Ising model on the honeycomb lattice, with J₁, J₃, J₅ and J₆

The infinite honeycomb lattice consists of the integer points (x, y) with x − y not divisible by 3, with metric R² = x² + xy + y². Each site has a spin σ = ±1, and H = Σ J σᵢσⱼ, counting each pair once, with couplings labelled by symmetry class.

class | R² | example | pairs per site
1 | 1 | (1,0) to (0,1) | 3/2
3 | 4 | (−1,0) to (1,0) | 3/2
5 | 9 | (−2,0) to (1,0) | 3
6 | 12 | (−2,0) to (0,2) | 3

Bound the ground-state energy per site, E₀, for (J₁, J₃, J₅, J₆) = (−6, −1, 1, 1), (6, 5, 2, 6), (10, 6, 7, −3) and (−12, −1, 4, −2).

With spatial averages C = ⟨σᵢσⱼ⟩, the energy per site is E = (3/2)J₁C₁ + (3/2)J₃C₃ + 3J₅C₅ + 3J₆C₆. An inequality that holds in every state of a small cluster can be averaged over all the cluster's symmetry images. That makes it a linear constraint on these moments in any configuration, periodic or not. Below, a, b, c, … are the values on a cluster's sites, in order, and brackets give the classes of their pairs. Each step adds a constraint that the last optimum violates, and minimizes E again. The steps were picked from a wider search, with the final certificate known.

For (−6, −1, 1, 1), E = −9C₁ − (3/2)C₃ + 3C₅ + 3C₆. Term by term, E ≥ −33/2 at the moments (C₁, C₃, C₅, C₆) = (1, 1, −1, −1).
On the straight row a (−1,0), b (1,0), c (2,0) [bc in class 1; ab in 3; ac in 5], ⟨(a−b+c)²⟩ = 3 − 2C₁ − 2C₃ + 2C₅ ≥ 1, as the sum is odd, so L₁ = 1 − C₁ − C₃ + C₅ ≥ 0. It was −2 at the last optimum; now linear programming gives E ≥ −27/2 at (1, −1, −1, −1).
On the equilateral triangle a (2,−2), b (−2,0), c (0,2) [all pairs in class 6], (a+b+c)² ≥ 1 gives L₂ = 1 + 3C₆ ≥ 0. It was −2; now E ≥ −23/2 at (1, −1, −1, −1/3).
On (0,1), (3,1), (0,4) [all pairs in class 5], (a+b+c)² ≥ 1 gives L₃ = 1 + 3C₅ ≥ 0. It was −2; now E ≥ −21/2 at (1, −1/3, −1/3, −1/3).
On a (0,2), b (2,0), c (1,0), d (0,1) [bc, cd, da in 1; ab in 3], one of a ≠ b, b = c, c = d, d = a must fail. Their failure rates obey (1 + C₃)/2 + 3(1 − C₁)/2 ≥ 1, or L₄ = 2 − 3C₁ + C₃ ≥ 0. It was −4/3; now E ≥ −17/2 at (1, 1, 1, −1/3).
On (−1,0), (1,0), (1,2) [ab, bc in 3; ac in 6], (a−b+c)² ≥ 1 gives L₅ = 1 − 2C₃ + C₆ ≥ 0. It was −4/3; now E ≥ −49/6 at (7/9, 1/3, 1/9, −1/3).
On a (2,1), b (2,0), c (1,0), d (1,−1), e (0,−1) [ab, bc, cd, de in 1; ea in 6], one of a = b, b = c, c = d, d = e, e ≠ a must fail. Their failure rates obey 4(1 − C₁)/2 + (1 + C₆)/2 ≥ 1, or L₆ = 3 − 4C₁ + C₆ ≥ 0. It was −4/9; now E ≥ −8 at (2/3, 0, −1/3, −1/3).
The certificate is E + 8 = 3L₁ + (7/8)L₂ + (3/2)L₄ + (3/8)L₆, in which no term is negative. From above, a search of periodic cells suggests σ = −1 only where x − y ≡ 1, 2, 4, 5 mod 12 (8-site cell). Per cell 2 of 12, 6 of 12, 16 of 24 and 16 of 24 pairs are antiparallel, which matches the optimum, so E₀ = −8.
Relative to the ordering energy (a uniformly random configuration’s energy minus this one’s), 8, the gap went 106%, 69%, 44%, 31%, 6.3%, 2.1%, 0, and dropping one constraint reopens it to 6.3% (L₁), 6.3% (L₂) or 2.1% (L₆). Dropping just L₄ costs nothing. For general couplings the multipliers are 3J₅ on L₁, (J₁ + 3J₃ + 8J₅ + 8J₆)/8 on L₂, (3J₃ + 6J₅)/2 on L₄ and (−3J₁ − 9J₃ − 24J₅)/8 on L₆. Varying J₅ alone, the proof holds for 1/2 ≤ J₅ ≤ 9/8.

For (6, 5, 2, 6), E = 9C₁ + (15/2)C₃ + 6C₅ + 18C₆. With L₁ to L₆, E ≥ −49/2 at (−1, −1, −1/3, −1/3).
On the sites of L₁, (a+b+c)² ≥ 1 gives L₇ = 1 + C₁ + C₃ + C₅ ≥ 0. It was −4/3; now E ≥ −33/2 at (−1, −1, 1, −1/3).
On the sites of L₅, (a+b+c)² ≥ 1 gives L₈ = 1 + 2C₃ + C₆ ≥ 0. It was −4/3; now E ≥ −31/2 at (−1, −1/3, 1/3, −1/3).
On a (1,0), b (4,0), c (0,2), d (0,1) [cd, da in 1; ab in 5; bc in 6], one of a = b, b ≠ c, c ≠ d, d ≠ a must fail. Their failure rates obey (1 − C₅)/2 + (1 + C₆)/2 + 2(1 + C₁)/2 ≥ 1, or L₉ = 2 + 2C₁ − C₅ + C₆ ≥ 0. It was −2/3; now E ≥ −89/6 at (−7/9, −1/3, 1/9, −1/3).
On a (1,0), b (1,−1), c (0,−1), d (2,1), e (2,0) [ab, bc, de, ea in 1; cd in 6], one of a ≠ b, b ≠ c, c ≠ d, d ≠ e, e ≠ a must fail. Their failure rates obey 4(1 + C₁)/2 + (1 + C₆)/2 ≥ 1, or L₁₀ = 3 + 4C₁ + C₆ ≥ 0. It was −4/9; now E ≥ −29/2 at (−2/3, −1/3, 0, −1/3).
The certificate is E + 29/2 = (11/2)L₂ + 6L₇ + (3/4)L₈ + (3/4)L₁₀. Take σ = −1 only where 7x − y ≡ 1, 2, 5, 7, 11, 16, 20, 22 mod 24 (16-site cell). Per cell 20 of 24, 16 of 24, 24 of 48 and 32 of 48 pairs are antiparallel, which matches the optimum, so E₀ = −29/2.
Relative to the ordering energy, 29/2, the gap went 69%, 14%, 6.9%, 2.3%, 0, and dropping one constraint reopens it to 69% (L₂), 14% (L₇), 4.6% (L₈) or 2.3% (L₁₀). For general couplings the multipliers are (6J₅ + 8J₆ − J₁ − 2J₃)/8 on L₂, 3J₅ on L₇, (3J₃ − 6J₅)/4 on L₈ and (3J₁ − 6J₅)/8 on L₁₀. Varying J₆ alone, the proof holds for J₆ ≥ 1/2. Below 1/2 the structure is beaten by σ = −1 only where x − y ≡ 1 mod 3 (2-site cell), with moments (−1, −1, 1, 1).

For (10, 6, 7, −3), E = 15C₁ + 9C₃ + 21C₅ − 9C₆. With L₁ to L₁₀, E ≥ −28 at (−1, 1/3, −1/3, 1).
On a (0,2), b (−2,0), c (1,0), d (0,1) [cd, da in 1; bc in 5; ab in 6], one of a = b, b ≠ c, c ≠ d, d ≠ a must fail. Their failure rates obey (1 − C₆)/2 + (1 + C₅)/2 + 2(1 + C₁)/2 ≥ 1, or L₁₁ = 2 + 2C₁ + C₅ − C₆ ≥ 0. It was −4/3; now E ≥ −24 at (−1/3, −1/3, −1/3, 1).
On a (−2,0), b (−1,0), c (1,0), d (2,0), e (0,2), f (−1,3), add these lines, whose means follow the arrows:
  2ab + cd + ef → 4C₁
  bc + de → 2C₃
  ac + bd + bf + df → 4C₅
  −3ae → −3C₆
  cf − be → 0, in a further class 4, with R² = 7
Over 2⁶ states the least sum is −5, so L₁₂ = 5 + 4C₁ + 2C₃ + 4C₅ − 3C₆ ≥ 0. It was −4/3; now E ≥ −20 at (−2/3, 0, −1/3, 1/3).
The certificate is E + 20 = 2L₃ + 3L₇ + 3L₁₂. Take σ = −1 only where x − y ≡ 1, 2 mod 6 (4-site cell). Per cell 2 of 6, 6 of 6, 8 of 12 and 0 of 12 pairs are antiparallel, and the moments are (1/3, −1, −1/3, 1), so E₀ = −20.
Relative to the ordering energy, 20, the gap went 40%, 20%, 0, and dropping one constraint reopens it to 20% (L₃), 8.0% (L₇) or 20% (L₁₂). The simpler choice of σ = −1 only where x − y ≡ 1 mod 3 (2-site cell) has moments (−1, −1, 1, 1), so the certificate's nonzero term is L₃ = 4, and it lies 2·4 = 8 above the lower bound.

For (−12, −1, 4, −2), E = −18C₁ − (3/2)C₃ + 12C₅ − 6C₆. With L₁ to L₁₂, E ≥ −22 at (2/3, 0, −1/3, 1).
On a (1,0), b (0,1), c (0,2), d (−2,0) [ab, bc in 1; da in 5; cd in 6], one of a = b, b = c, c = d, d ≠ a must fail. Their failure rates obey 2(1 − C₁)/2 + (1 − C₆)/2 + (1 + C₅)/2 ≥ 1, or L₁₃ = 2 − 2C₁ + C₅ − C₆ ≥ 0. It was −2/3; now E ≥ −18 at (2/3, 0, −1/3, 1/3).
On (1,0), (2,0), (0,1) [ab, ac in 1; bc in a further class 2, with R² = 3], (b+c−a)² ≥ 1 gives 1 − 2C₁ + C₂ ≥ 0. On a (2,0), b (0,1), c (3,1), d (0,2), e (2,3), f (0,4) [bd in 1; ab, ac, ce, ef in 2; ad, df in 3; cd, de in 4; ae, bc, bf, cf in 5; af, be in 6], ⟨(2b+c+f−a−d−e)²⟩ = 9 − 4C₁ + 12C₅ − 6C₆ − 10C₂ ≥ 1, so 4 − 2C₁ + 6C₅ − 3C₆ − 5C₂ ≥ 0. Adding these two with weights 5 and 1 cancels C₂ and leaves 9 − 12C₁ + 6C₅ − 3C₆ ≥ 0, or L₁₄ = 3 − 4C₁ + 2C₅ − C₆ ≥ 0. It was −2/3; now E ≥ −33/2 at (1/3, 1/3, −1/3, 1).
On a (2,−2), b (0,−1), c (1,−1), d (3,−1), e (1,0), f (2,0), g (−1,1), k (0,1), l (2,1), m (0,2), add:
  −2(ac + bc + ce + df + ef + ek + fl + gk + km) → −18C₁
  −(af + bk + cd + cg + fm + kl) → −6C₃
  3(ag + al + bd + bm + dm + gl) → 18C₅
  −4(am + bl + dg) → −12C₆
  2(cf + ck + fk) + ae + be + de + eg + el + em − 2(ab + ad + bg + dl + gm + lm) → 0, in class 2
Over 2¹⁰ states the least sum is −18, so L₁₅ = 3 − 3C₁ − C₃ + 3C₅ − 2C₆ ≥ 0. It was −4/3; now E ≥ −89/6 at (5/9, 1/9, −1/3, 1/9).
The certificate is E + 89/6 = (1/4)L₁ + (1/3)L₃ + (7/2)L₁₄ + (5/4)L₁₅. Take σ = +1 only at (0,−1), (1,−1), (−1,0), (1,0), (−1,1), (0,1), with periods (3,3), (−3,6) (18-site 3×3 cell). Per cell 6 of 27, 12 of 27, 36 of 54 and 24 of 54 pairs are antiparallel, which matches the optimum, so E₀ = −89/6.
Relative to the ordering energy, 89/6, the gap went 48%, 21%, 11%, 0, and dropping one constraint reopens it to 0.64% (L₁), 4.5% (L₃), 7.9% (L₁₄) or 11% (L₁₅). As C₃ = 1/9 − (5/6)L₁ + (2/9)L₃ + (1/3)L₁₄ − (1/6)L₁₅, any configuration within ε of E₀ has 1/9 − (10/3)ε ≤ C₃ ≤ 1/9 + (2/3)ε.

The searches whose results were kept took 0.9 s.